Raising a lower bound with T1 and T2 operators, a few at a time: 4 electrons in 5 orbitals of TiF₂(CH₃)₂

TiF₂(CH₃)₂, tetrahedral at the metal. Bond lengths in Å: Ti–C4, Ti–C8 2.14. We keep 4 electrons in 5 localized RHF/def2-SVP orbitals, and freeze the other 54. Filled in the mean field: 1 = σ(Ti–C4), 2 = σ(Ti–C8). Empty: 3 = dz²(Ti), 4 = σ*(Ti–C4), 5 = σ*(Ti–C8).

Let a_p and b_p remove an up and a down electron from orbital p, and E_pq = a_p†a_q + b_p†b_q. Then H = Σ h_pq E_pq + ½ Σ (pq|rs) (E_pq E_rs − δ_qr E_ps) is defined by these rounded integrals, with h_pq = h_qp and (pq|rs) = (qp|rs) = (rs|pq). Any others are set to zero. That can drop small repulsion integrals, apart from their mean field, which we add to h. With that and the rounding, this H is only a model of the active space. Energies are in millihartree.
h11 = −1548, h22 = −1548, h33 = −1395, h44 = −1176, h55 = −1176, h12 = 10, h13 = 1, h14 = −52, h15 = 30, h23 = 1, h24 = 30, h25 = −52, h34 = 23, h35 = 23, h45 = 96
(11|11) = 533, (11|22) = 252, (11|33) = 374, (11|44) = 415, (11|55) = 306, (22|22) = 533, (22|33) = 374, (22|44) = 306, (22|55) = 415, (33|33) = 634, (33|44) = 469, (33|55) = 469, (44|44) = 449, (44|55) = 375, (55|55) = 449
(12|12) = 3, (13|13) = 8, (14|14) = 115, (15|15) = 7, (23|23) = 8, (24|24) = 7, (25|25) = 115, (34|34) = 14, (35|35) = 14, (45|45) = 13
(11|12) = −7, (11|13) = 2, (11|14) = −66, (11|15) = −4, (11|23) = −2, (11|24) = −19, (11|25) = 61, (11|34) = −4, (11|35) = −10, (11|45) = −20, (22|12) = −7, (22|13) = −2, (22|14) = 61, (22|15) = −19, (22|23) = 2, (22|24) = −4, (22|25) = −66, (22|34) = −10, (22|35) = −4, (22|45) = −20, (33|12) = −27, (33|13) = −2, (33|14) = 120, (33|15) = −33, (33|23) = −2, (33|24) = −33, (33|25) = 120, (33|34) = 2, (33|35) = 2, (33|45) = −41, (44|12) = −17, (44|14) = 38, (44|15) = −19, (44|23) = −7, (44|24) = −23, (44|25) = 85, (44|34) = −2, (44|35) = −6, (44|45) = −27, (55|12) = −17, (55|13) = −7, (55|14) = 85, (55|15) = −23, (55|24) = −19, (55|25) = 38, (55|34) = −6, (55|35) = −2, (55|45) = −27
(12|14) = −11, (12|15) = 4, (12|24) = 4, (12|25) = −11, (12|45) = 5, (13|14) = −3, (13|25) = −4, (13|34) = 8, (14|15) = −14, (14|23) = −4, (14|24) = −8, (14|25) = 31, (14|34) = 2, (14|45) = −11, (15|24) = 5, (15|25) = −8, (15|45) = 8, (23|25) = −3, (23|35) = 8, (24|25) = −14, (24|45) = 8, (25|35) = 2, (25|45) = −11, (34|35) = 3

E₀ is the lowest energy of this finite-basis H for 4 electrons with total spin 0. ⟨H⟩ is linear in the moments γ_pq = ⟨E_pq⟩ and Γ(pq|rs) = ⟨E_pq E_rs⟩ − δ_qr γ_ps, the spin-free one- and two-electron reduced density matrices (RDMs). As H is real, we can take the state to be real, with γ_pq = γ_qp and Γ(pq|rs) = Γ(rs|pq) = Γ(qp|sr). Minimizing ⟨H⟩ over all values of the moments that meet a chosen set of necessary conditions is a semidefinite program, and gives a lower bound (the variational 2-RDM method, or bootstrap).

Our operators are the excitations E_pq, the triplet excitations M_pq = √6 b_p†a_q, the singlet pairs S_pq = b_q a_p + b_p a_q, the triplet pairs T_pq = √6 a_q a_p, the hole pairs S† and T†, and c_p = √2 a_p and c†. The square roots only clear fractions. Averaging a state over all directions of its spin leaves γ and Γ unchanged, so we always do so, for trial states too. Then γ and Γ determine the averages of our operators' products, through ⟨a_p†a_q⟩ = γ_pq/2, ⟨a_p†b_r†b_s a_q⟩ = [2Γ(pq|rs) + Γ(ps|rq)]/6 and ⟨a_p†a_r†a_s a_q⟩ = [Γ(pq|rs) − Γ(ps|rq)]/6, and the same with a and b exchanged.

The N-representability conditions that we impose are:
- Sum rules, two for the number of electrons and one for the total spin: Σ γ_pp = 4, Σ_r Γ(pq|rr) = 3γ_pq and Σ_r Γ(pr|rq) = 0.
- The square O†O has ⟨O†O⟩ ≥ 0 for every real combination O of the operators in a chosen basis, so that their moment matrix ⟨A†B⟩ is positive semidefinite. It has a block for each type of operator, and the constant 1 counts as type E. Complete blocks give the P (S, T), Q (S†, T†) and G (E, M) conditions.

For a cubic operator O, the three-body terms cancel in the anticommutator {O†, O} = O†O + OO†, which we take as its square. So ⟨{O†, O}⟩ ≥ 0 is one more condition on the same moments (Erdahl). Cubic operators in the basis get blocks of their own, with entries ⟨{A†, B}⟩. The blocks Ec and Ma hold the products E_pq c_r (spin 1/2) and M_pq a_r (spin 3/2), and if complete they give the T2 condition. Sc and Ta hold S_pq c_r (spin 1/2) and T_pq a_r (spin 3/2), and give T1. Not all are independent, as S_pq c_r + S_qr c_p + S_rp c_q = 0.

This H is small enough to diagonalize, so we do that first. To make a trial state, we take the main kets of the exact lowest state, and optimize and round their amplitudes. This trial state, which we don't normalize, gives an upper bound. In its kets, pq creates the singlet pair a_p†b_q† + a_q†b_p†, and pp creates a_p†b_p†.
ψ = 1000|11 22⟩ − 136|11 55⟩ − 136|22 44⟩ + 28|11 25⟩ + 28|14 22⟩ + 24|11 45⟩ + 24|22 45⟩ − 17|12 44⟩ − 17|12 55⟩ − 17|14 25⟩ + 17|44 55⟩ + 16|12 45⟩ − 9|11 24⟩ − 9|15 22⟩ − 8|11 44⟩ − 8|22 55⟩ − 7|11 33⟩ − 7|22 33⟩ + 5|13 25⟩ + 5|14 23⟩ + 3|11 23⟩ + 3|13 22⟩ − 3|13 55⟩ + 3|14 55⟩ − 3|23 44⟩ + 3|25 44⟩ + 2|11 35⟩ + 2|15 44⟩ + 2|22 34⟩ + 2|24 55⟩ − |14 35⟩ − |25 34⟩
Its energy is U ≈ −4160.592, and its correlation energy, counted from its first ket, is 37. The orbitals hold 1.96, 1.96, 0.00, 0.04 and 0.04 electrons. By the gap we mean U minus the lower bound, and by a gain or loss a rise or fall of the lower bound. We also use E₀ to judge our progress and decide when to stop.

We start with every linear and quadratic operator in the basis. The bound is then −4161.328.

At each step we look for single operators or small groups that would rule out the current minimizer, and shortlist them, mainly by cheap estimates that use ψ. We try each candidate by solving again, and keep the one that raises the bound most per operator. Those that we show or work through are picked afterwards: the winner, and a sample that favours large gains and violations. Choices are made before rounding, and ties or very near ties are broken arbitrarily. Gains, losses and computed bounds follow from the rounded gaps, so a very small gain or loss shows as zero. Moments, matrix entries, weights and other diagnostics are each rounded from unrounded values, so they can disagree in the last digits, or show as zero when small. Numbers are computed in floating point unless they are called proved. Proved bounds are rounded outwards, and the windows between them come from the printed numbers, as do percentages. By the minimizer we mean the optimal moments, taken near their analytic centre if they aren't unique.

The dual solution is a certificate: it writes ⟨H⟩ as the bound plus nonnegative terms, such as weighted squares. A term's slack is its value in ψ, so the slacks add up to the gap and show where the bound, or ψ, falls short. In a tight certificate, an operator's square can therefore have a large weight only if the operator nearly annihilates ψ. A certificate's split into squares isn't unique, so squares that we quote in different places can come from different splits.

Step 1. The gap is 0.736. We try 24 candidates, and show 7.
Terms with most slack, taking at most one from each block: the square of E14 + E25 − 0.55 E11 + 2.08 + … with weight 110 has 0.25; the square of T14 − T25 + 0.26 T15 − 0.26 T24 + … with weight 25 has 0.06.
Gains from some candidates: M11a2, M12a5 and M52a5 → 0.031; M11a5, M41a4 and M52a4 → 0.028; M41a4, M44a5 and M52a4 → 0.051; S11c4 and S15c4 → 0.016; S15c2 and S45c1 → 0.012; S22c5, S24c1 and S24c5 → 0.029; S24c1 and S45c2 → 0.012.
A larger group can help where its members can't. So when progress is slow, we may also add many of a block's operators at once, and repeatedly drop those that the certificate needs least. Of the groups along the way that are small enough for one step (never over 14) and keep over 15% of the gain that the pruning starts with, we take the one that gains most per operator. Blocks that are hardly violated or lack fewer than four operators are left out. A dash means that the operators added gain too little to be worth pruning, or that pruning left no such group. In block Ec the pruning starts from only 64 of the missing operators.
block | lowest eigenvalue if complete | missing operators | gain from all | group left by pruning | its gain | per operator
Ec | −0.011 | 125 | 0.722 | – | – | –
Ma | −0.011 | 50 | 0.577 | M14a5, M24a5, M41a4, M52a5 | 0.118 | 0.030
Sc | −0.010 | 50 | 0.541 | S11c2, S11c4, S11c5, S22c4, S22c5, S33c4, S33c5, S44c1, S44c2, S44c5, S45c2, S55c1, S55c4 | 0.148 | 0.011
We keep M14a5, M24a5, M41a4 and M52a5.

Step 2. The gap is 0.618. We try 47 candidates, and show 4.
Slack in each block or other part of the certificate, leaving out any that rounds to zero: E 0.35, M 0.03, S 0.05, S† 0.07, T 0.06, Ma 0.06.
Gains from some candidates: M12a4 and M44a5 → 0.054; M51a4 → 0.001; M52a4 → 0.024; S15c2 and S45c1 → 0.002.
We again add many operators at once and prune them. In block Ec the pruning starts from only 64 of the missing operators.
block | lowest eigenvalue if complete | missing operators | gain from all | group left by pruning | its gain | per operator
Ec | −0.0073 | 125 | 0.604 | – | – | –
Ma | −0.0092 | 46 | 0.459 | M11a4, M21a2, M21a4, M22a5, M41a2, M41a5, M42a4, M51a2, M51a5, M52a3, M52a4 | 0.257 | 0.023
Sc | −0.0087 | 50 | 0.423 | S11c2, S11c4, S11c5, S22c1, S22c4, S22c5, S33c1, S33c2, S44c1, S44c2, S44c5, S55c1, S55c2, S55c4 | 0.093 | 0.0066
We keep M12a4 and M44a5.

If a square averages to −v at the minimizer, forcing it up to zero should raise the bound by about kv²/2, where k is its stiffness. A new operator often gains more than that, since it allows other squares too. One extra solve gives the stiffness of every square: 1/k = gᵀ(∇²Φ)⁻¹g, where g is the gradient of that average with respect to the independent moments, and Φ = −μ Σ log det is the interior-point solver's barrier, summed over the blocks and scalar inequalities, at the central path's point with μ = gap/200.

Step 3. The gap is 0.564. We try 46 candidates, and show 11.
(a) The minimizer has Γ(55|55) = 0.0381 (0.0372 in ψ) and Γ(25|54) = 0.0039 (0.0027 in ψ; coefficient −22 in ⟨H⟩, counting every term with this moment). For A = M54a5, B = M52a5 and C = M41a4,
⟨{A†, A}⟩ = 3γ55 − Γ(44|55) − 2Γ(45|54) − 3Γ(55|55) = 0.00932
⟨{A†, B}⟩ = −Γ(24|55) − 2Γ(25|54) = −0.00902, ⟨{B†, B}⟩ = 3γ55 − Γ(22|55) − 2Γ(25|52) − 3Γ(55|55) = 0.0095
⟨{A†, C}⟩ = Γ(14|55) + 2Γ(15|54) = −0.0037, ⟨{B†, C}⟩ = 0, ⟨{C†, C}⟩ = 3γ44 − Γ(11|44) − 2Γ(14|41) − 3Γ(44|44) = 0.0096
So O = A + 0.9B + 0.4C has ⟨{O†, O}⟩ = −0.00065, against 0.0044 in ψ.
Adding M54a5 would give the enlarged matrix the lowest eigenvalue −0.0014, whose eigenvector's square has stiffness 11000, which suggests a gain of 0.011. It gains 0.020.
(b) The minimizer has Γ(55|55) = 0.0381 (0.0372 in ψ) and Γ(14|25) = −0.104 (−0.096 in ψ; coefficient 62 in ⟨H⟩). For A = M52a5, B = M51a5, C = M24a5 and D = M14a5,
⟨{A†, A}⟩ = 3γ55 − Γ(22|55) − 2Γ(25|52) − 3Γ(55|55) = 0.00953
⟨{A†, B}⟩ = −Γ(12|55) − 2Γ(15|52) = 0.00179, ⟨{B†, B}⟩ = 3γ55 − Γ(11|55) − 2Γ(15|51) − 3Γ(55|55) = 0.0242
⟨{A†, C}⟩ = −3Γ(24|25) = −0.1336, ⟨{B†, C}⟩ = −2Γ(14|25) − Γ(15|24) = 0.206, ⟨{C†, C}⟩ = 3γ22 − 2Γ(22|44) − 2Γ(22|55) − Γ(24|42) − Γ(25|52) + Γ(44|55) − Γ(45|54) = 5.73
⟨{A†, D}⟩ = −Γ(14|25) − 2Γ(15|24) = 0.098, ⟨{B†, D}⟩ = −3Γ(14|15) = −0.133, ⟨{C†, D}⟩ = 3γ12 − 2Γ(12|44) − 2Γ(12|55) − Γ(14|42) − Γ(15|52) = 0.00, ⟨{D†, D}⟩ = 3γ11 − 2Γ(11|44) − 2Γ(11|55) − Γ(14|41) − Γ(15|51) + Γ(44|55) − Γ(45|54) = 5.73
So O = A − 0.6B + 0.05C − 0.03D has ⟨{O†, O}⟩ = −0.00081, against 0.0010 in ψ.
Adding M51a5 would give eigenvalue −0.0010 and stiffness 29000, so we expect 0.015. It gains 0.036.
Gains from other candidates: M11a4 → 0.010; M11a5 → 0.017; M21a2 → 0.029; M21a4, M42a4 and M51a5 → 0.078; M21a5 → 0.021; M21a5, M22a4 and M54a5 → 0.054; M33a4 → 0.001; M41a5 → 0.025; M42a5 → 0.007.
We keep M51a5, which takes two electrons from σ(Ti–C4) and σ*(Ti–C8) and puts one into σ*(Ti–C8).

Step 4. The gap is 0.528. We try 45 candidates, and show 7.
The minimizer has Γ(55|55) = 0.0381 (0.0372 in ψ) and Γ(25|54) = 0.0038 (0.0027 in ψ; coefficient −22 in ⟨H⟩). For A = M52a5, B = M54a5, C = M41a4 and D = M14a5,
⟨{A†, A}⟩ = 3γ55 − Γ(22|55) − 2Γ(25|52) − 3Γ(55|55) = 0.0095
⟨{A†, B}⟩ = −Γ(24|55) − 2Γ(25|54) = −0.00892, ⟨{B†, B}⟩ = 3γ55 − Γ(44|55) − 2Γ(45|54) − 3Γ(55|55) = 0.0092
⟨{A†, C}⟩ = 0, ⟨{B†, C}⟩ = Γ(14|55) + 2Γ(15|54) = −0.0033, ⟨{C†, C}⟩ = 3γ44 − Γ(11|44) − 2Γ(14|41) − 3Γ(44|44) = 0.0094
⟨{A†, D}⟩ = −Γ(14|25) − 2Γ(15|24) = 0.094, ⟨{B†, D}⟩ = 3γ15 − Γ(14|45) − 2Γ(15|44) − 3Γ(15|55) = −0.057, ⟨{C†, D}⟩ = 3Γ(14|15) = 0.133, ⟨{D†, D}⟩ = 3γ11 − 2Γ(11|44) − 2Γ(11|55) − Γ(14|41) − Γ(15|51) + Γ(44|55) − Γ(45|54) = 5.73
So O = A + B + 0.6C − 0.02D has ⟨{O†, O}⟩ = −0.0021, against 0.0031 in ψ.
Adding M54a5 would give eigenvalue −0.0013 and stiffness 12000, so we expect 0.010. It gains 0.020.
Other candidates:
add | lowest eigenvector of the enlarged matrix | eigenvalue −v | eigenvector's square in ψ | k | kv²/2 | gain
M11a5, M21a4, M42a5 | 0.6 M11a5 + 0.5 M42a5 − 0.4 M21a4 − 0.4 M44a5 + … | −0.0041 | 0.0011 | 1700 | 0.014 | 0.043
M22a4 | 0.8 M52a5 + 0.6 M41a4 + 0.2 M22a4 + 0.1 M44a5 + … | −0.00058 | 0.00052 | 56000 | 0.009 | 0.021
M41a5 | 0.8 M41a4 + 0.5 M52a5 + 0.3 M44a5 + 0.1 M41a5 + … | −0.00070 | 0.00022 | 45000 | 0.011 | 0.022
M42a4 | 0.8 M41a4 + 0.5 M52a5 − 0.4 M42a4 − 0.2 M51a5 + … | −0.00072 | 0.00038 | 19000 | 0.005 | 0.013
M42a5 | 0.7 M44a5 − 0.7 M42a5 + 0.2 M51a5 + 0.2 M52a5 + … | −0.0016 | 0.00070 | 4800 | 0.006 | 0.009
M51a4 | 0.7 M51a4 − 0.4 M52a5 − 0.4 M41a4 + 0.3 M51a5 + … | −0.00068 | 0.00073 | 7600 | 0.002 | 0.007
We keep M41a5, which takes two electrons from σ(Ti–C4) and σ*(Ti–C8) and puts one into σ*(Ti–C4).

Step 5. The gap is 0.506. We try 44 candidates, and show 10.
(a) The minimizer has γ24 = −0.0159 (−0.0151 in ψ; coefficient 60 in ⟨H⟩) and Γ(44|55) = 0.0084 (0.0065 in ψ). For A = M41a4, B = M21a4 and C = M51a5,
⟨{A†, A}⟩ = 3γ44 − Γ(11|44) − 2Γ(14|41) − 3Γ(44|44) = 0.0101
⟨{A†, B}⟩ = 3γ24 − 2Γ(11|24) − Γ(12|41) − 3Γ(24|44) = −0.0003, ⟨{B†, B}⟩ = 3γ22 − 2Γ(11|22) + Γ(11|44) − Γ(12|21) − Γ(14|41) − 2Γ(22|44) − Γ(24|42) = 0.0077
⟨{A†, C}⟩ = −Γ(44|55) − 2Γ(45|54) = −0.0128, ⟨{B†, C}⟩ = −Γ(24|55) − 2Γ(25|54) = −0.0087, ⟨{C†, C}⟩ = 3γ55 − Γ(11|55) − 2Γ(15|51) − 3Γ(55|55) = 0.0246
So O = A + 0.9B + 0.8C has ⟨{O†, O}⟩ = −0.0015, against 0.0036 in ψ.
Adding M21a4 would give eigenvalue −0.0014 and stiffness 11000, so we expect 0.011. It gains 0.020.
(b) The minimizer has Γ(12|41) = 0.0140 (0.0128 in ψ; coefficient −22 in ⟨H⟩) and Γ(12|54) = −0.0324 (−0.0301 in ψ; coefficient 10 in ⟨H⟩). For A = M11a5, B = M42a5, C = M12a4 and D = M14a5,
⟨{A†, A}⟩ = 3γ11 − 3Γ(11|11) − Γ(11|55) − 2Γ(15|51) = 0.02201
⟨{A†, B}⟩ = −Γ(11|24) − 2Γ(12|41) = 0.00350, ⟨{B†, B}⟩ = 3γ44 − 2Γ(22|44) + Γ(22|55) − Γ(24|42) − Γ(25|52) − 2Γ(44|55) − Γ(45|54) = 0.0048
⟨{A†, C}⟩ = Γ(12|54) − Γ(14|52) = −0.0653, ⟨{B†, C}⟩ = −3Γ(14|54) = −0.0122, ⟨{C†, C}⟩ = 3γ11 − 2Γ(11|22) − 2Γ(11|44) − Γ(12|21) − Γ(14|41) + Γ(22|44) − Γ(24|42) = 0.2223
⟨{A†, D}⟩ = −3Γ(11|14) + Γ(14|55) − Γ(15|54) = −0.158, ⟨{B†, D}⟩ = −3Γ(14|24) = −0.103, ⟨{C†, D}⟩ = 2Γ(11|25) + Γ(12|51) + Γ(24|45) − Γ(25|44) = 0.142, ⟨{D†, D}⟩ = 3γ11 − 2Γ(11|44) − 2Γ(11|55) − Γ(14|41) − Γ(15|51) + Γ(44|55) − Γ(45|54) = 5.73
So O = A + 0.6B + 0.3C + 0.03D has ⟨{O†, O}⟩ = −0.0011, against 0.0033 in ψ.
Adding M11a5 and M42a5 would give eigenvalue −0.0034 and stiffness 3500, so we expect 0.020. They gain 0.041, and separately they gain 0.013 and 0.020.
Gains from other candidates: M11a5, M21a4 and M42a5 → 0.068; M12a5 → 0.009; M22a4 → 0.016; M22a5 → 0.009; M33a4 → 0.002; M42a5 → 0.020; M51a4 → 0.003; M54a5 → 0.019.
We keep M11a5, M21a4 and M42a5.

Step 6. The gap is 0.438. We try 45 candidates, and show 6.
Slack by part: E 0.277, M 0.033, S 0.027, S† 0.041, T 0.014, Ma 0.046.
Terms with most slack: the square of E25 + 0.64 E14 − 0.47 E22 + 1.73 + … with weight 149 has 0.20.
Gains from some candidates: M22a4 and M52a4 → 0.030; M31a3 → 0.001; M33a4 → 0.001; M52a4 → 0.009; M52a4 and M54a5 → 0.028; M54a5 → 0.014.
We again add many operators at once and prune them. In block Ec the pruning starts from only 64 of the missing operators.
block | lowest eigenvalue if complete | missing operators | gain from all | group left by pruning | its gain | per operator
Ec | −0.0043 | 125 | 0.424 | – | – | –
Ma | −0.0043 | 39 | 0.279 | M11a2, M11a4, M22a5, M41a2, M41a3, M42a4, M51a2, M52a4 | 0.137 | 0.017
Sc | −0.0046 | 50 | 0.245 | S11c2, S11c4, S11c5, S22c1, S22c4, S22c5, S33c1, S33c5, S44c1, S44c2, S44c5, S55c1, S55c2, S55c4 | 0.052 | 0.0037
We keep M11a2, M11a4, M22a5, M41a2, M41a3, M42a4, M51a2 and M52a4.

Step 7. The gap is 0.301. We try 33 candidates, and show 10.
Terms with most slack: the square of E25 + 0.49 E14 − 0.4 E22 + 1.39 + … with weight 141 has 0.13; the square of M42a4 + 0.98 M51a5 + 0.53 M11a2 + 0.28 M52a5 + … with weight 34 has 0.027.
add | eigenvector | −v | in ψ | k | kv²/2 | gain
M12a5 | 0.8 M12a5 − 0.4 M51a5 + 0.2 M11a2 − 0.2 M22a5 + … | −0.00067 | 0.00043 | 16000 | 0.004 | 0.006
M21a2 | 0.5 M21a2 − 0.5 M51a5 − 0.4 M41a4 − 0.3 M11a2 + … | −0.00019 | 0.00044 | 51000 | 0.001 | 0.003
M21a2, M21a5, M52a3 | 0.6 M51a5 − 0.5 M21a2 + 0.4 M22a5 − 0.3 M21a4 + … | −0.0014 | 0.00037 | 13000 | 0.013 | 0.049
M21a5 | 0.6 M51a5 − 0.4 M21a4 + 0.3 M22a5 + 0.2 M21a5 + … | −0.00078 | 0.00039 | 22000 | 0.007 | 0.015
M23a5 | 0.8 M51a5 + 0.3 M22a5 + 0.3 M52a5 + 0.008 M23a5 + … | −0.00032 | 0.00016 | 190000 | 0.010 | 0.014
M31a4 | 0.5 M11a2 + 0.4 M44a5 + 0.3 M42a4 + 0.2 M31a4 + … | −0.00023 | 0.00042 | 21000 | 0.001 | 0.003
M31a5 | 0.7 M11a2 + 0.4 M42a4 + 0.4 M51a5 − 0.05 M31a5 + … | −0.00023 | 0.00033 | 100000 | 0.003 | 0.008
M53a4 | 0.7 M51a5 + 0.4 M21a4 − 0.3 M41a4 − 0.03 M53a4 + … | −0.00011 | 0.00034 | 190000 | 0.001 | 0.003
M53a5 | 0.8 M42a5 − 0.4 M51a5 − 0.3 M42a4 − 0.08 M53a5 + … | −0.00010 | 0.00016 | 53000 | <0.001 | 0.001
M54a5 | 0.7 M54a5 − 0.4 M51a5 + 0.3 M41a4 + 0.3 M21a4 + … | −0.00085 | 0.00040 | 14000 | 0.005 | 0.011
We keep M21a2, M21a5 and M52a3.

Step 8. The gap is 0.252. We try 27 candidates, and show 10.
The minimizer has Γ(11|55) = 0.0812 (0.0803 in ψ) and Γ(13|55) = 0.0047 (0.0022 in ψ; coefficient −14 in ⟨H⟩). For A = M51a4, B = M52a5, C = M53a4 and D = M51a2,
⟨{A†, A}⟩ = 3γ55 + Γ(11|44) − 2Γ(11|55) − Γ(14|41) − Γ(15|51) − 2Γ(44|55) − Γ(45|54) = 0.00468
⟨{A†, B}⟩ = Γ(12|45) − Γ(15|42) = −0.006685, ⟨{B†, B}⟩ = 3γ55 − Γ(22|55) − 2Γ(25|52) − 3Γ(55|55) = 0.01024
⟨{A†, C}⟩ = Γ(13|44) − 2Γ(13|55) − Γ(14|43) − Γ(15|53) = −0.00591, ⟨{B†, C}⟩ = Γ(23|54) − Γ(24|53) = −0.0014, ⟨{C†, C}⟩ = 3γ55 + Γ(33|44) − 2Γ(33|55) − Γ(34|43) − Γ(35|53) − 2Γ(44|55) − Γ(45|54) = 0.118
⟨{A†, D}⟩ = Γ(11|24) − Γ(12|41) − 2Γ(24|55) − Γ(25|54) = −0.048, ⟨{B†, D}⟩ = Γ(12|25) − Γ(15|22) + 3Γ(15|55) = 0.047, ⟨{C†, D}⟩ = Γ(13|24) − Γ(14|23) = −0.04, ⟨{D†, D}⟩ = 3γ55 + Γ(11|22) − 2Γ(11|55) − Γ(12|21) − Γ(15|51) − 2Γ(22|55) − Γ(25|52) = 5.73
So O = A + 0.6B + 0.06C + 0.004D has ⟨{O†, O}⟩ = −0.00013, against 0.00036 in ψ.
Adding M51a4 and M53a4 would give eigenvalue −0.0010 and stiffness 26000, so we expect 0.013. They gain 0.021, and separately they gain 0.007 and 0.003.
Gains from other candidates: M11a3 → 0.002; M12a3 → 0.003; M13a4 → 0.003; M22a3 → 0.003; M31a5 → 0.008; M32a5 → 0.004; M33a4 → 0.003; M43a5 → 0.007; M51a4 → 0.007.
We keep M51a4 and M53a4. Since M53a4 takes an electron from the nearly empty dz²(Ti), and its adjoint takes an electron from the nearly empty σ*(Ti–C8), both nearly annihilate ψ, and its square averages to only 0.12 there.

Step 9. The gap is 0.231. We try 28 candidates, and show 9.
add | eigenvector | −v | in ψ | k | kv²/2 | gain
M11a3 | 0.5 M21a2 − 0.4 M51a5 − 0.4 M41a4 + 0.2 M11a3 + … | −0.00029 | 0.00042 | 21000 | 0.001 | 0.003
M12a5, M43a5 | 0.7 M42a5 − 0.6 M12a5 − 0.2 M21a2 + 0.2 M51a5 + … | −0.00081 | 0.00037 | 25000 | 0.008 | 0.013
M22a3 | 0.5 M21a2 − 0.4 M51a5 − 0.4 M41a4 − 0.1 M22a3 + … | −0.00011 | 0.00036 | 86000 | 0.001 | 0.002
M23a4 | 0.8 M51a4 + 0.4 M21a2 + 0.2 M42a4 + 0.007 M23a4 + … | −0.00024 | 0.00018 | 150000 | 0.004 | 0.007
M32a4 | 0.7 M21a2 − 0.5 M51a5 − 0.3 M42a5 + 0.06 M32a4 + … | −0.00029 | 0.00044 | 99000 | 0.004 | 0.008
M43a5 | 0.9 M42a5 − 0.2 M11a2 − 0.2 M41a5 + 0.06 M43a5 + … | −0.00041 | 0.00032 | 45000 | 0.004 | 0.006
M51a3 | 0.6 M51a4 + 0.5 M21a4 + 0.4 M21a2 − 0.2 M51a3 + … | −0.00018 | 0.00022 | 78000 | 0.001 | 0.003
M53a5 | 0.6 M42a5 + 0.5 M51a5 + 0.4 M51a4 − 0.2 M53a5 + … | −0.00026 | 0.00030 | 35000 | 0.001 | 0.003
M54a5 | 0.5 M54a5 + 0.4 M41a4 − 0.4 M51a5 + 0.3 M21a4 + … | −0.00021 | 0.00025 | 53000 | 0.001 | 0.002
We keep M32a4, which takes two electrons from σ(Ti–C8) and σ*(Ti–C4) and puts one into dz²(Ti). Since M32a4 takes an electron from the nearly empty σ*(Ti–C4), and its adjoint takes an electron from the nearly empty dz²(Ti), both nearly annihilate ψ, and its square averages to only 0.12 there.

Step 10. The gap is 0.223. We try 27 candidates.
As a check, we then solve for each operator not yet in block Ma, with these gains: M11a3 → 0.003; M12a3 → 0.003; M12a5 → 0.002; M13a4 → 0.005; M13a5 → 0.007; M21a3 → 0.003; M22a3 → 0.002; M22a4 → 0.001; M23a4 → 0.005; M23a5 → 0.004; M31a2 → 0.001; M31a3 → 0.000; M31a4 → 0.001; M31a5 → 0.009; M32a3 → 0.000; M32a5 → 0.002; M33a4 → 0.001; M33a5 → 0.000; M34a5 → 0.003; M42a3 → 0.006; M43a4 → 0.003; M43a5 → 0.007; M51a3 → 0.003; M53a5 → 0.003; M54a5 → 0.002.
The best of these is also the best of our candidates. We keep M31a5, which takes two electrons from σ(Ti–C4) and σ*(Ti–C8) and puts one into dz²(Ti).

Step 11. The gap is 0.214. We try 26 candidates, and show 7.
Slack by part: E 0.091, M 0.008, S 0.028, S† 0.022, T 0.015, Ma 0.050.
Gains from some candidates: M11a3 → 0.003; M12a5, M34a5 and M43a5 → 0.016; M12a5 and M43a5 → 0.013; M23a4 → 0.006; M42a3 → 0.006; M43a5 → 0.007; M53a5 → 0.003.
We again add many operators at once and prune them. In block Ec the pruning starts from only 64 of the missing operators.
block | lowest eigenvalue if complete | missing operators | gain from all | group left by pruning | its gain | per operator
Ec | −0.0025 | 125 | 0.200 | – | – | –
Ma | −0.0013 | 24 | 0.055 | M12a5, M43a5 | 0.013 | 0.0065
Sc | −0.0016 | 50 | 0.060 | S11c2, S11c4, S11c5, S22c1, S22c4, S22c5, S33c1, S33c2, S33c4, S33c5, S44c1, S44c5, S55c2, S55c4 | 0.023 | 0.0016
We keep M43a5, which takes two electrons from dz²(Ti) and σ*(Ti–C8) and puts one into σ*(Ti–C4).

Step 12. The gap is 0.207. We try 25 candidates, and show 7.
Terms with most slack: the square of E25 + 0.98 E14 − 0.48 E11 + 1.72 + … with weight 66 has 0.07; the square of M51a5 + 0.93 M42a4 − 0.51 M21a2 + 0.47 M11a2 + … with weight 38 has 0.028.
add | eigenvector | −v | in ψ | k | kv²/2 | gain
M12a5 | 0.7 M12a5 − 0.4 M42a5 + 0.3 M21a2 − 0.3 M51a5 + … | −0.00071 | 0.00035 | 12000 | 0.003 | 0.006
M13a4 | 0.8 M42a5 − 0.4 M11a2 + 0.4 M51a4 + 0.04 M13a4 + … | −0.00028 | 0.00016 | 72000 | 0.003 | 0.006
M13a5 | 0.8 M42a5 − 0.4 M11a2 − 0.3 M21a2 + 0.007 M13a5 + … | −0.00023 | 0.00016 | 210000 | 0.006 | 0.007
M23a4 | 0.8 M51a4 + 0.5 M21a2 + 0.2 M11a2 + 0.007 M23a4 + … | −0.00023 | 0.00015 | 180000 | 0.005 | 0.006
M31a2 | 0.7 M21a2 − 0.4 M51a5 + 0.4 M11a2 + 0.004 M31a2 + … | −0.000074 | 0.00031 | 220000 | 0.001 | 0.002
M31a4, M32a5 | 0.5 M32a5 + 0.5 M31a4 − 0.3 M44a5 − 0.3 M51a5 + … | −0.00053 | 0.00017 | 7600 | 0.001 | 0.004
M31a4, M32a5, M54a5 | 0.5 M54a5 + 0.5 M32a5 + 0.5 M31a4 − 0.3 M51a5 + … | −0.00086 | 0.00027 | 3700 | 0.001 | 0.007
We keep M13a5, which takes two electrons from dz²(Ti) and σ*(Ti–C8) and puts one into σ(Ti–C4).

Step 13. The gap is 0.200. We try 24 candidates, and show 7.
Gains from some candidates: M12a5 → 0.004; M23a4 → 0.004; M31a4 and M32a5 → 0.006; M32a5 → 0.002; M34a5 → 0.004; M42a3 → 0.002; M51a3 → 0.004.
We again add many operators at once and prune them. In block Ec the pruning starts from only 64 of the missing operators.
block | lowest eigenvalue if complete | missing operators | gain from all | group left by pruning | its gain | per operator
Ec | −0.0027 | 125 | 0.186 | – | – | –
Ma | −0.0016 | 22 | 0.041 | M12a5, M34a5 | 0.008 | 0.0040
Sc | −0.0018 | 50 | 0.047 | S11c2, S11c4, S11c5, S22c1, S22c4, S22c5, S33c4, S33c5, S44c1, S44c5, S55c2, S55c4 | 0.010 | 0.0008
We keep M12a5, which takes two electrons from σ(Ti–C8) and σ*(Ti–C8) and puts one into σ(Ti–C4).

Step 14. The gap is 0.196. We try 22 candidates, and show 6.
add | eigenvector | −v | in ψ | k | kv²/2 | gain
M34a5 | 0.5 M12a5 + 0.4 M51a4 − 0.3 M42a5 − 0.3 M34a5 + … | −0.00023 | 0.00044 | 58000 | 0.002 | 0.004
M23a5 | 0.6 M51a4 + 0.3 M11a2 + 0.3 M42a4 + 0.04 M23a5 + … | −0.00019 | 0.00018 | 81000 | 0.001 | 0.004
M31a4, M32a5 | 0.5 M44a5 − 0.5 M31a4 − 0.5 M32a5 − 0.3 M21a2 + … | −0.00076 | 0.00026 | 4100 | 0.001 | 0.005
M31a4, M32a5, M54a5 | 0.5 M31a4 + 0.5 M32a5 + 0.4 M54a5 − 0.4 M44a5 + … | −0.0010 | 0.00035 | 2900 | 0.001 | 0.007
M32a5 | 0.6 M44a5 − 0.5 M32a5 + 0.3 M51a5 − 0.3 M22a5 + … | −0.00041 | 0.00035 | 5700 | <0.001 | 0.002
M51a3 | 0.6 M21a2 + 0.5 M51a4 + 0.4 M11a2 − 0.2 M51a3 + … | −0.00020 | 0.00030 | 71000 | 0.001 | 0.004
We keep M34a5, which takes two electrons from σ*(Ti–C4) and σ*(Ti–C8) and puts one into dz²(Ti).

Step 15. The gap is 0.192. We try 25 candidates, and show 8.
add | eigenvector | −v | in ψ | k | kv²/2 | gain
M21a3 | 0.7 M21a2 + 0.5 M11a2 − 0.3 M41a4 + 0.04 M21a3 + … | −0.00015 | 0.00030 | 100000 | 0.001 | 0.004
M22a4 | 0.5 M22a4 − 0.4 M51a4 + 0.3 M21a4 + 0.3 M41a4 + … | −0.00021 | 0.00040 | 72000 | 0.002 | 0.005
M23a4 | 0.8 M51a4 + 0.5 M21a2 + 0.2 M11a2 + 0.006 M23a4 + … | −0.00015 | 0.00017 | 190000 | 0.002 | 0.003
M31a4 | 0.5 M31a4 + 0.5 M51a4 + 0.4 M21a2 − 0.4 M21a4 + … | −0.00025 | 0.00030 | 19000 | 0.001 | 0.002
M32a5 | 0.6 M44a5 − 0.5 M32a5 + 0.3 M11a2 + 0.3 M42a4 + … | −0.00046 | 0.00037 | 4100 | <0.001 | 0.002
M42a3 | 0.6 M12a5 − 0.5 M42a3 − 0.4 M11a2 − 0.3 M42a5 + … | −0.00026 | 0.00063 | 46000 | 0.002 | 0.003
M43a4 | 0.6 M42a4 + 0.5 M11a4 − 0.2 M43a4 − 0.2 M44a5 + … | −0.00021 | 0.00030 | 23000 | 0.001 | 0.001
M51a3 | 0.6 M21a2 + 0.6 M51a4 + 0.3 M11a2 − 0.2 M51a3 + … | −0.00024 | 0.00030 | 69000 | 0.002 | 0.004
We keep M22a4, which takes two electrons from σ(Ti–C8) and σ*(Ti–C4) and puts one into σ(Ti–C8). To see why M22a4 and M51a2 go together, note that M22a4|14 25⟩ = M51a2|11 22⟩ and M22a4|12 45⟩ = −M51a2|11 22⟩. In ψ, |14 25⟩, |12 45⟩ and |11 22⟩ have amplitudes −17, 16 and 1000, so they cancel in M22a4 + 0.033 M51a2. Its square averages to 0.015 in ψ, against 0.021 for M22a4 alone. The new certificate has M22a4 in the square of M51a4 − 0.99 M41a4 + 0.89 M51a5 + 0.67 M11a2 − 0.55 M22a4 + …, with weight 10, and its cross terms with M22a4 supply −7.3 of the coefficient −38 of Γ(11|24) in ⟨H⟩.

Step 16. The gap is 0.187. We try 18 candidates, and show 6.
add | eigenvector | −v | in ψ | k | kv²/2 | gain
M11a3 | 0.5 M21a2 + 0.5 M11a2 − 0.4 M11a4 + 0.2 M11a3 + … | −0.00019 | 0.00033 | 30000 | 0.001 | 0.002
M21a3 | 0.5 M21a2 + 0.4 M11a2 − 0.4 M41a4 + 0.05 M21a3 + … | −0.00015 | 0.00031 | 120000 | 0.001 | 0.003
M23a5 | 0.7 M51a4 + 0.5 M21a2 + 0.3 M52a3 + 0.04 M23a5 + … | −0.00021 | 0.00017 | 58000 | 0.001 | 0.002
M32a5 | 0.6 M44a5 − 0.6 M32a5 + 0.3 M11a2 + 0.2 M42a4 + … | −0.00077 | 0.00044 | 2600 | 0.001 | 0.002
M43a4 | 0.7 M42a4 + 0.5 M11a4 − 0.3 M43a4 − 0.2 M44a5 + … | −0.00033 | 0.00033 | 16000 | 0.001 | 0.001
M54a5 | 0.6 M54a5 + 0.5 M41a4 − 0.3 M51a5 + 0.3 M11a4 + … | −0.00014 | 0.00032 | 43000 | <0.001 | 0.001
We keep M21a3, which takes two electrons from σ(Ti–C4) and dz²(Ti) and puts one into σ(Ti–C8).

At steps 8, 9 and 16 we also tried adding many operators at once and pruning them, but got no better small group. With 32 operators added, the bound is −4160.776 and the gap is 0.184. We stop here, after trying one more step and undoing it, because its best candidate, M13a4, M23a4, M23a5, M31a4, M32a5, M43a4, M51a3 and M53a5, found by adding many operators at once and pruning them, would gain 0.016, which is only 0.0020 per operator.

To judge what completing one block would gain, we can add up kv²/2 over the negative eigenvectors that it would have at the last minimizer:
block | lowest eigenvalue | Σ kv²/2 | gain
Ec | −0.0026 | 0.14 | 0.170
Ma | −0.00093 | 0.010 | 0.025
Sc | −0.0011 | 0.016 | 0.032
Ta | 0 | 0 | 0.000
Completing every cubic block would leave a gap of 0.013.

To see which of the first 15 choices still matter, we take each out of the final basis in turn:
operators | gain when added | loss if removed now
M14a5, M24a5, M41a4, M52a5 | 0.118 | 0.153
M12a4, M44a5 | 0.054 | 0.014
M51a5 | 0.036 | 0.047
M41a5 | 0.022 | 0.026
M11a5, M21a4, M42a5 | 0.068 | 0.035
M11a2, M11a4, M22a5, M41a2, M41a3, M42a4, M51a2, M52a4 | 0.137 | 0.190
M21a2, M21a5, M52a3 | 0.049 | 0.044
M51a4, M53a4 | 0.021 | 0.018
M32a4 | 0.008 | 0.011
M31a5 | 0.009 | 0.009
M43a5 | 0.007 | 0.012
M13a5 | 0.007 | 0.005
M12a5 | 0.004 | 0.005
M34a5 | 0.004 | 0.005
M22a4 | 0.005 | 0.004

Call an orbital full if it holds over 1.5 electrons in ψ, empty if under 0.5, and otherwise half-full. This is what the bound loses when a whole class of operators is taken out of the basis, leaving aside the constant and any linear operators:
block | takes electrons from | puts them into | operators | loss
Ma | full, full | full | 2 | 0.050
Ma | empty, full | full | 9 | 0.184
Ma | empty, empty | full | 3 | 0.089
Ma | empty, full | empty | 12 | 0.265
Ma | empty, empty | empty | 4 | 0.028
Ma | full, full | empty | 2 | 0.103

The sum-of-squares certificate for the conditions that we chose, rounded to rational numbers and verified in exact arithmetic, proves E₀ ≥ −4160.776. These are some of its main squares:
weight | operator | slack
92 | S44 + 0.28 S14 + 0.13 S11 + 0.12 S23 + … | 0.004
64 | E14 + 0.94 E25 − 0.51 E11 + 1.88 + … | 0.063
48 | M41a4 + 0.61 M11a4 − 0.23 M51a4 − 0.17 M11a2 + … | 0.005
47 | M42a4 + 0.96 M51a5 − 0.43 M21a2 + 0.38 M11a2 + … | 0.030
42 | M52a5 + 0.58 M22a5 − 0.38 M51a4 − 0.2 M51a5 + … | 0.007
24 | M42a5 − 0.58 M11a2 − 0.43 M21a2 − 0.24 M12a5 + … | 0.006
Note that S44|22 44⟩ = S11|11 22⟩. These kets have amplitudes −136 and 1000 in ψ, so they cancel in S44 + 0.14 S11. Its square averages to 0.0031 in ψ, against 0.074 for S44 alone.

With the trial state, we have proved −4160.776 ≤ E₀ ≤ −4160.592, a window of 0.184, or 0.50% of ψ's correlation energy. Our earlier diagonalization gave E₀ ≈ −4160.604, so the lower bound is off by 0.172 and the upper by 0.012.